Blume–Capel model on the kagome lattice, with J₁, J₂, J₃′, h and D

The infinite kagome lattice consists of the integer points (x, y) with x and y not both even, with metric R² = x² + xy + y². Each site has a spin S = 0 or ±1, and H = Σ J SᵢSⱼ + Σ D Sᵢ² − Σ h Sᵢ, counting each pair once, with couplings labelled by symmetry class.

class | R² | example | pairs per site
1 | 1 | (1,0) to (0,1) | 2
2 | 3 | (−1,0) to (0,1) | 2
3′ | 4 | (−1,0) to (1,0), no site at its midpoint | 1

Bound the ground-state energy per site, E₀, for (J₁, J₂, J₃′, h, D) = (5, −1, 1, 1, 5), (−3, 1, 1, 1, 4), (12, 8, 12, 82, 21), (6, 4, 6, 43, 3), (4, 1, 1, 16, 3), (4, 1, 4, 9, 7) and (10, −2, 9, 10, 9).

With spatial averages M = ⟨S⟩, Q = ⟨S²⟩ and C = ⟨SᵢSⱼ⟩, the energy per site is E = 2J₁C₁ + 2J₂C₂ + J₃′C₃′ − hM + DQ. An inequality that holds in every state of a small cluster can be averaged over all the cluster's symmetry images. That makes it a linear constraint on these moments in any configuration, periodic or not. Below, a, b, c, … are the values on a cluster's sites, in order, and brackets give the classes of their pairs. Each step adds a constraint that the last optimum violates, and minimizes E again. The steps were picked from a wider search, with the final certificate known.

For (5, −1, 1, 1, 5), E = −M + 5Q + 10C₁ − 2C₂ + C₃′. Term by term, E ≥ −14 at the moments (M, Q, C₁, C₂, C₃′) = (1, 0, −1, 1, −1).
On the site a (1,0), the integer N = a has ⟨N⟩ = M and ⟨N²⟩ = Q, so N(N−1) ≥ 0 gives L₁ = −M + Q ≥ 0. It was −1 at the last optimum; now linear programming gives E ≥ −13 at (0, 0, −1, 1, −1).
On (1,0), (0,1) [in class 1], (a+b)(a+b+1) ≥ 0 gives L₂ = M + Q + C₁ ≥ 0. It was −1; now E ≥ −11 at (1/2, 1/2, −1, 1, −1).
On the sites of L₂, (a+b)(a+b−1) ≥ 0 gives L₃ = −M + Q + C₁ ≥ 0. It was −1; now E ≥ −8 at (0, 1, −1, 1, −1).
On the equilateral triangle a (1,0), b (0,1), c (1,1) [all pairs in class 1], (a+b+c)(a+b+c−1) ≥ 0 gives L₄ = −M + Q + 2C₁ ≥ 0. It was −1; now E ≥ −13/3 at (−1/3, 1, −2/3, 1, −1).
On (−1,0), (1,0) [in class 3′], (a+b)(a+b+1) ≥ 0 gives L₅ = M + Q + C₃′ ≥ 0. It was −1/3; now E ≥ −4 at (−1/3, 1, −2/3, 1, −2/3).
On the sites of L₄, (a+b+c)(a+b+c+1) ≥ 0 gives L₆ = M + Q + 2C₁ ≥ 0. It was −2/3; now E ≥ −3 at (0, 1, −1/2, 1, −1).
On (−1,0), (1,0), (0,1) [bc in class 1; ac in 2; ab in 3′], a² + c² + ab − 2ac − bc ≥ 0 in all 3³ states, so L₇ = 2Q − C₁ − 2C₂ + C₃′ ≥ 0. It was −1/2; now E ≥ −5/2 at (0, 1, −1/2, 1, −1/2).
On the sites of L₄, ab + ac + bc ≥ −1 in all 3³ states, so L₈ = 1 + 3C₁ ≥ 0. It was −1/2; now E ≥ −5/3 at (0, 2/3, −1/3, 1, 1/3).
The certificate is E + 5/3 = 2L₄ + L₆ + L₇ + (5/3)L₈, in which no term is negative. From above, a search of periodic cells suggests S = −1 where x − y ≡ 0 mod 3; S = +1 for 2; otherwise S = 0 (9-site √3×√3 cell). Per cell SᵢSⱼ sums to −6 over 18, 12 over 18 and −3 over 9 pairs, and the moments are (0, 2/3, −1/3, 2/3, −1/3), so E₀ = −5/3.
Relative to the ordering energy (a uniformly random configuration’s energy minus this one’s), 10/3 + 5/3 = 5, the gap went 247%, 227%, 187%, 127%, 53%, 47%, 27%, 17%, 0, and dropping one constraint reopens it to 13% (L₄), 6.7% (L₆), 20% (L₇) or 17% (L₈). The simpler choice of S = 0 everywhere has moments (0, 0, 0, 0, 0), so the certificate's nonzero term is L₈ = 1, and it lies (5/3)·1 = 5/3 above the lower bound.

For (−3, 1, 1, 1, 4), E = −M + 4Q − 6C₁ + 2C₂ + C₃′. With L₁ to L₈, E ≥ −8 at (0, 0, 1, −1, 0).
On the sites of L₂, (a−b)(a−b−1) ≥ 0 gives L₉ = Q − C₁ ≥ 0. It was −1; now E ≥ −6 at (1, 1, 1, −1, −1).
On the sites of L₅, (a+b)(a+b−1) ≥ 0 gives L₁₀ = −M + Q + C₃′ ≥ 0. It was −1; now E ≥ −5 at (1, 1, 1, −1, 0).
On (−1,0), (0,1) [in class 2], (a+b)(a+b−1) ≥ 0 gives L₁₁ = −M + Q + C₂ ≥ 0. It was −1, but (0, 1, 1, −1, −1) still reaches −5.
On (1,0), (−1,1), (0,1) [ac, bc in 1; ab in 2], (a+b−c)(a+b−c−1) ≥ 0 gives L₁₂ = −M + 3Q − 4C₁ + 2C₂ ≥ 0. It was −3; now E ≥ −8/5 at (0, 1, 4/5, 1/10, −1).
On the sites of L₁₂, ab − ac − bc ≥ −1 in all 3³ states, so L₁₃ = 1 − 2C₁ + C₂ ≥ 0. It was −1/2; now E ≥ −16/15 at (0, 2/3, 8/15, 1/15, −2/3).
On the rectangle a (0,−1), b (−1,0), c (1,0), d (0,1) [ab, cd in 1; ac, bd in 2; ad, bc in 3′], N = b+c−a−d has ⟨N⟩ = 0 and ⟨N²⟩ = 4Q − 4C₁ − 4C₂ + 4C₃′, so N(N−1) ≥ 0 gives L₁₄ = Q − C₁ − C₂ + C₃′ ≥ 0. It was −3/5; now E ≥ −2/3 at (0, 2/3, 1/3, −1/3, −2/3).
The certificate is E + 2/3 = (1/6)L₅ + (1/6)L₁₀ + L₁₂ + (2/3)L₁₃ + (2/3)L₁₄. Take S = −1 where y ≡ 1 mod 4; S = +1 for 3; otherwise S = 0 (6-site cell). Per cell SᵢSⱼ sums to 4 over 12, −4 over 12 and −4 over 6 pairs, which matches the optimum, so E₀ = −2/3.
Relative to the ordering energy, 8/3 + 2/3 = 10/3, the gap went 220%, 160%, 130%, 130%, 28%, 12%, 0, and dropping one constraint reopens it to 5.4% (L₅), 2.5% (L₁₀), 30% (L₁₂), 10% (L₁₃) or 12% (L₁₄). For general couplings the multipliers are (2J₁ + 4J₂ + 2J₃′ − 3h + D)/6 on L₅, (2J₁ + 4J₂ + 4J₃′ + 3h − D)/6 on L₁₀, (D − J₃′)/3 on L₁₂, (2J₂ + 2J₃′ − 2J₁ − 2D)/3 on L₁₃ and (−2J₁ − 4J₂)/3 on L₁₄. Varying D alone, the proof holds for 3 ≤ D ≤ 5. Above 5 the structure is beaten by S = 0 everywhere, with moments (0, 0, 0, 0, 0).

For (12, 8, 12, 82, 21), E = −82M + 21Q + 24C₁ + 16C₂ + 12C₃′. With L₁ to L₁₄, E ≥ −61 at (1, 1, 0, 0, 0).
On the sites of L₂, (a+b−1)(a+b−2) ≥ 0 gives L₁₅ = 1 − 3M + Q + C₁ ≥ 0. It was −1; now E ≥ −221/5 at (3/5, 1, −1/5, −2/5, −2/5).
On the sites of L₄, (a+b+c−1)(a+b+c−2) ≥ 0 gives L₁₆ = 2 − 9M + 3Q + 6C₁ ≥ 0. It was −8/5; now E ≥ −41 at (7/9, 1, 1/3, −2/9, −2/9).
On the sites of L₅, (a+b−1)(a+b−2) ≥ 0 gives L₁₇ = 1 − 3M + Q + C₃′ ≥ 0. It was −5/9; now E ≥ −36 at (1/2, 1, −1/12, −1/2, −1/2).
On the regular hexagon a (0,−1), b (1,−1), c (−1,0), d (1,0), e (−1,1), f (0,1) [ab, ac, bd, ce, df, ef in 1; ad, ae, bc, bf, cf, de in 2; af, be, cd in 3′], N = a+b+c+d+e+f has ⟨N⟩ = 6M and ⟨N²⟩ = 6Q + 12C₁ + 12C₂ + 6C₃′, so (N−3)(N−4) ≥ 0 gives L₁₈ = 2 − 7M + Q + 2C₁ + 2C₂ + C₃′ ≥ 0. It was −13/6; now E ≥ −127/6 at (1/2, 1/2, 1/6, 1/3, 0).
The certificate is E + 127/6 = 5L₁ + (1/4)L₁₀ + (5/2)L₁₄ + (4/3)L₁₆ + (37/4)L₁₈. Take S = +1 at (3,0), (0,1), (1,1), (3,1), (1,2), (2,3); otherwise S = 0, with periods (4,0), (0,4) (12-site 2×2 cell). Per cell SᵢSⱼ sums to 4 over 24, 8 over 24 and 0 over 12 pairs, which matches the optimum, so E₀ = −127/6.
Relative to the ordering energy, 14 + 127/6 = 211/6, the gap went 113%, 65%, 56%, 42%, 0, and dropping one constraint reopens it to 2.4% (L₁), 0.16% (L₁₀), 3.8% (L₁₆) or 42% (L₁₈). Dropping just L₁₄ costs nothing. For general couplings the multipliers are J₂ + D − J₁ − J₃′ on L₁, (6J₁ + 8J₂ + 4J₃′ − 3h + 3D)/4 on L₁₀, (h − 2J₁ − 4J₂ − D)/2 on L₁₄, (J₁ − J₂)/3 on L₁₆ and (h − 2J₁ − D)/4 on L₁₈. Varying J₂ alone, the proof holds for 63/8 ≤ J₂ ≤ 37/4.

For (6, 4, 6, 43, 3), E = −43M + 3Q + 12C₁ + 8C₂ + 6C₃′. With L₁ to L₁₈, E ≥ −56/3 at (7/9, 1, 1/3, 13/18, 1/3).
On the sites of L₂, −a − b + ab ≥ −1 in all 3² states, so L₁₉ = 1 − 2M + C₁ ≥ 0. It was −2/9; now E ≥ −143/8 at (7/8, 1, 3/4, 1/2, 5/8).
On the sites of L₁₁, −a − b + ab ≥ −1 in all 3² states, so L₂₀ = 1 − 2M + C₂ ≥ 0. It was −1/4; now E ≥ −71/4 at (3/4, 1, 1/2, 1/2, 1/4).
On the sites of L₅, −a − b + ab ≥ −1 in all 3² states, so L₂₁ = 1 − 2M + C₃′ ≥ 0. It was −1/4; now E ≥ −17 at (3/4, 3/4, 1/2, 1/2, 1/2).
The certificate is E + 17 = 3L₁₈ + 6L₁₉ + 2L₂₀ + 3L₂₁. Take S = −1 at (1,1); otherwise S = +1, with periods (2,0), (−2,4) (6-site cell). Per cell SᵢSⱼ sums to 4 over 12, 4 over 12 and 2 over 6 pairs, and the moments are (2/3, 1, 1/3, 1/3, 1/3), so E₀ = −17.
Relative to the ordering energy, 2 + 17 = 19, the gap went 8.8%, 4.6%, 3.9%, 0, and dropping one constraint reopens it to 16% (L₁₈), 6.4% (L₁₉), 3.0% (L₂₀) or 3.9% (L₂₁). The simpler choice of S = 0 where y ≡ 0 mod 2; otherwise S = +1 (3-site cell) has moments (2/3, 2/3, 1/3, 1/3, 2/3), so the certificate's nonzero term is L₂₁ = 1/3, and it lies 3·(1/3) = 1 above the lower bound.

For (4, 1, 1, 16, 3), E = −16M + 3Q + 8C₁ + 2C₂ + C₃′. With L₁ to L₂₁, E ≥ −5 at (1/3, 1, −1/3, −1/3, 2/3).
On the sites of L₁₈, N = a+b+c+d+e+f has ⟨N⟩ = 6M and ⟨N²⟩ = 6Q + 12C₁ + 12C₂ + 6C₃′, so (N−2)(N−3) ≥ 0 gives L₂₂ = 1 − 5M + Q + 2C₁ + 2C₂ + C₃′ ≥ 0. It was −1/3; now E ≥ −29/6 at (1/2, 5/6, 0, 0, 2/3).
The certificate is E + 29/6 = (2/3)L₁₆ + (1/2)L₁₈ + 2L₁₉ + (1/2)L₂₂. Take S = −1 at (0,1); S = 0 at (1,3); otherwise S = +1, with periods (2,0), (−2,4) (6-site cell). Per cell SᵢSⱼ sums to 0 over 12, 4 over 12 and 0 over 6 pairs, and the moments are (1/2, 5/6, 0, 1/3, 0), so E₀ = −29/6.
Relative to the ordering energy, 2 + 29/6 = 41/6, the gap went 2.4%, 0, and dropping one constraint reopens it to 9.8% (L₁₆), 2.4% (L₁₈), 2.4% (L₁₉) or 2.4% (L₂₂). The simpler choice of S = 0 where y ≡ 0 mod 2; otherwise S = +1 (3-site cell) has moments (2/3, 2/3, 1/3, 1/3, 2/3), so the certificate's nonzero term is L₂₂ = 1/3, and it lies (1/2)·(1/3) = 1/6 above the lower bound.

For (4, 1, 4, 9, 7), E = −9M + 7Q + 8C₁ + 2C₂ + 4C₃′. With L₁ to L₂₂, E ≥ −1 at (0, 1/3, −1/6, −1/3, −1/3).
On the sites of L₇, (a+b+c)(a+b+c−1) ≥ 0 gives L₂₃ = −3M + 3Q + 2C₁ + 2C₂ + 2C₃′ ≥ 0. It was −2/3; now E ≥ −5/6 at (1/12, 3/4, −1/3, 0, −2/3).
On the sites of L₁₈, N = a+b+c+d+e+f has ⟨N⟩ = 6M and ⟨N²⟩ = 6Q + 12C₁ + 12C₂ + 6C₃′, so (N−1)(N−2) ≥ 0 gives L₂₄ = 1 − 9M + 3Q + 6C₁ + 6C₂ + 3C₃′ ≥ 0. It was −3/2; now E ≥ −1/3 at (1/3, 1/3, 0, 1/6, 0).
The certificate is E + 1/3 = 3L₄ + 3L₁₀ + (1/3)L₂₄. Take S = +1 where 2x + y ≡ 1 mod 4; otherwise S = 0 (6-site cell). Per cell SᵢSⱼ sums to 0 over 12, 2 over 12 and 0 over 6 pairs, which matches the optimum, so E₀ = −1/3.
Relative to the ordering energy, 14/3 + 1/3 = 5, the gap went 13%, 10%, 0, and dropping one constraint reopens it to 20% (L₄), 6.7% (L₁₀) or 10% (L₂₄). In this structure (0,1) and its periodic copies can each change at no cost, and no two share a term, so the residual entropy is at least (1/6) ln 2 per site.

For (10, −2, 9, 10, 9), E = −10M + 9Q + 20C₁ − 4C₂ + 9C₃′. With L₁ to L₂₄, E ≥ −53/6 at (1/6, 5/6, −1/3, 1/2, −2/3).
On a (−1,−1), b (0,−1), c (−1,0), d (1,0), e (0,1), f (1,1), add these lines, whose means follow the arrows:
  −2(a + f) − 3(b + c + d + e) → −16M
  4(b² + c² + d² + e²) + 2(a² + f²) → 20Q
  5(ab + ac + df + ef) → 20C₁
  −4(bd + ce) → −8C₂
  6(be + cd) → 12C₃′
Over 3⁶ states the least sum is −4, so L₂₅ = 1 − 4M + 5Q + 5C₁ − 2C₂ + 3C₃′ ≥ 0. It was −1/6; now E ≥ −26/3 at (2/15, 13/15, −1/3, 7/15, −11/15).
On a (0,−1), b (3,−1), c (−1,0), d (1,0), e (3,0), f (0,1), g (1,1), k (−1,3), l (0,3), add:
  −2(a + b + c + e + k + l) − 4(d + f + g) → −24M
  6(d² + f² + g²) + a² + b² + c² + e² + k² + l² → 24Q
  2(df + dg + fg) − 2(ac + be + kl) → 0, in class 1
  −3(ad + bd + cf + eg + fk + gl) → −18C₂
  5(af + bg + cd + de + fl + gk) → 30C₃′
Over 3⁹ states the least sum is −12, so L₂₆ = 2 − 4M + 4Q − 3C₂ + 5C₃′ ≥ 0. It was −2/15; now E ≥ −334/39 at (2/13, 11/13, −1/3, 17/39, −9/13).
The certificate is E + 334/39 = (205/39)L₈ + (22/13)L₁₀ + (12/13)L₂₁ + (11/13)L₂₅ + (10/13)L₂₆. Take S = 0 where x − y ≡ 1 mod 8; S = −1 for 0, 2, 5; otherwise S = +1 (12-site cell). Per cell SᵢSⱼ sums to −8 over 24, 10 over 24 and −8 over 12 pairs, and the moments are (1/6, 5/6, −1/3, 5/12, −2/3), so −334/39 ≤ E₀ ≤ −17/2. The gap, (10/13)·(1/12) = 5/78, comes from L₂₆ = 1/12. The search did not close it.
Relative to the ordering energy, 6 + 17/2 = 29/2, the gap went 2.3%, 1.1%, 0.44%, and dropping one constraint widens it to 16% (L₈), 1.3% (L₁₀), 1.5% (L₂₁), 0.77% (L₂₅) or 1.1% (L₂₆). The simpler choice of S = −1 where x − y ≡ 0 mod 3; otherwise S = +1 (9-site √3×√3 cell) has moments (1/3, 1, −1/3, 1, −1/3), so the certificate's nonzero term is L₁₀ = 1/3, and it lies (22/13)·(1/3) = 22/39 above the lower bound.

The searches whose results were kept took 0.9 s.